Bounds on the charge gap of a star with 4 arms in the extended Hubbard model

The five sites have one orbital each, and the four bonds are 1–2, 1–3, 1–4 and 1–5. The Hamiltonian is H = −t Σ hᵢⱼ + U Σ nᵢ↑nᵢ↓ + V Σ (nᵢ − 1)(nⱼ − 1), where hᵢⱼ = Σσ (c†ᵢσ cⱼσ + h.c.) hops along a bond. Here t = 1, U = 8 and V = 3 on the bonds, so energies are in units of t.

E(N) is the lowest energy of this finite lattice model with N electrons and any spin. We bound Δ = E(6) + E(4) − 2E(5).

Bounds are rounded outwards (lower ones down, upper ones up, after a tiny safety margin that can shift even round values). Differences and percentages come from the printed numbers.

The one-electron levels are ±2 and 0 (three times), so five free electrons leave an open shell, with three in the three orbitals at 0. The interaction alone is least for occupations such as 11110, 11111 and 21111, with 4, 5 and 6 electrons. The graph is bipartite, so particle–hole symmetry gives E(6) = E(4) + 8.

energy | N = 4 | N = 5 | N = 6 | second difference
free electrons | −4.000 | −4.000 | −4.000 | 0.000
least interaction energy | 0 | 0 | 8 | 8
best determinant found (upper bounds) | −2.665 | −1.458 | 5.335 | 5.586
numerical eigenvector (upper bounds) | −2.929 | −1.656 | 5.071 | 5.454

The numerical eigenvectors have spins 0, 3/2 and 0. To prove Δ > 0, lower bounds on E(4) and E(6) must add up to more than 2×(−1.656) = −3.312. For each N we minimize ⟨H⟩ over moments for which ⟨A†B⟩ is a positive semidefinite matrix and ⟨A†(Σnᵢ − N)⟩ = 0, averaging over the 24 permutations of the sites that preserve H, and verify the dual solution in interval arithmetic. For N = 5 every multiplet has a member with total Sᶻ = ½, so that is fixed too. Rung 0 draws A and B from 1, cᵢσ, nᵢ, nᵢ↑nᵢ↓, cᵢ↑cᵢ↓ and the spins Sᵢ, and each later rung adds a family, all together with adjoints, spin-rotated images and i ↔ j.

rung | added | most moments | seconds | E(4) ≥ | E(5) ≥ | E(6) ≥ | Δ ≥ | Δ ≤
0 | – | 19 | 0.2 | −4.001 | −4.001 | 3.999 | 3.310 | 10.144
1 | nᵢ↓cᵢ↑ on the 5 sites | 24 | 0.2 | −3.161 | −2.185 | 4.839 | 4.990 | 6.512
2 | c†c and cc on all 10 pairs (the D, Q and G conditions) | 41 | 0.3 | −2.943 | −1.674 | 5.057 | 5.426 | 5.490
3 | Sᶻᵢcⱼ↑ + S⁻ᵢcⱼ↓ on the 4 bonds | 45 | 0.3 | −2.933 | −1.659 | 5.067 | 5.446 | 5.460

Rung 0 is the first to prove Δ > 0. By the last, five electrons are favoured over both 4 and 6 for every chemical potential between −1.656 + 2.933 = 1.277 and 5.067 + 1.656 = 6.723. Rung 2 shows that the determinants' 5.586 is too high. The last brackets on the three energies are 0.004, 0.003 and 0.004 wide, which makes that on Δ 0.014 wide, or 0.26% of the trial states' |Δ|.

Rung 3 gives these bounds when it is told less about the sector.

rung 3 with | E(4) ≥ | E(5) ≥ | E(6) ≥ | Δ ≥ | Δ ≤
no condition on Sᶻ | −2.933 | −1.660 | 5.067 | 5.446 | 5.462
only ⟨Σnᵢ⟩ = N | −3.717 | −1.664 | 4.283 | 3.878 | 5.470

These are some of the last rung's uncertified moments, with the symmetry-averaged trial states' in brackets.

moment | N = 4 | N = 5 | N = 6
⟨n₁⟩ | 0.874 (0.875) | 1.000 (1.000) | 1.126 (1.125)
⟨n₂⟩ | 0.781 (0.781) | 1.000 (1.000) | 1.219 (1.219)
Σ⟨nᵢ↑nᵢ↓⟩ | 0.173 (0.173) | 0.226 (0.226) | 1.173 (1.173)

Around other electron numbers, rung 3 gives:

N | E(N) ≥ | E(N) ≤ | Δ ≥ | trial Δ | Δ ≤
2 | −5.605 | −5.604 | – | – | –
3 | −3.644 | −3.643 | −1.252 | −1.247 | −1.245
4 | −2.933 | −2.929 | 0.555 | 0.559 | 0.567
5 | −1.659 | −1.656 | 5.446 | 5.454 | 5.460
6 | 5.067 | 5.071 | 0.555 | 0.559 | 0.567
7 | 12.356 | 12.357 | −1.252 | −1.247 | −1.245
8 | 18.395 | 18.396 | – | – | –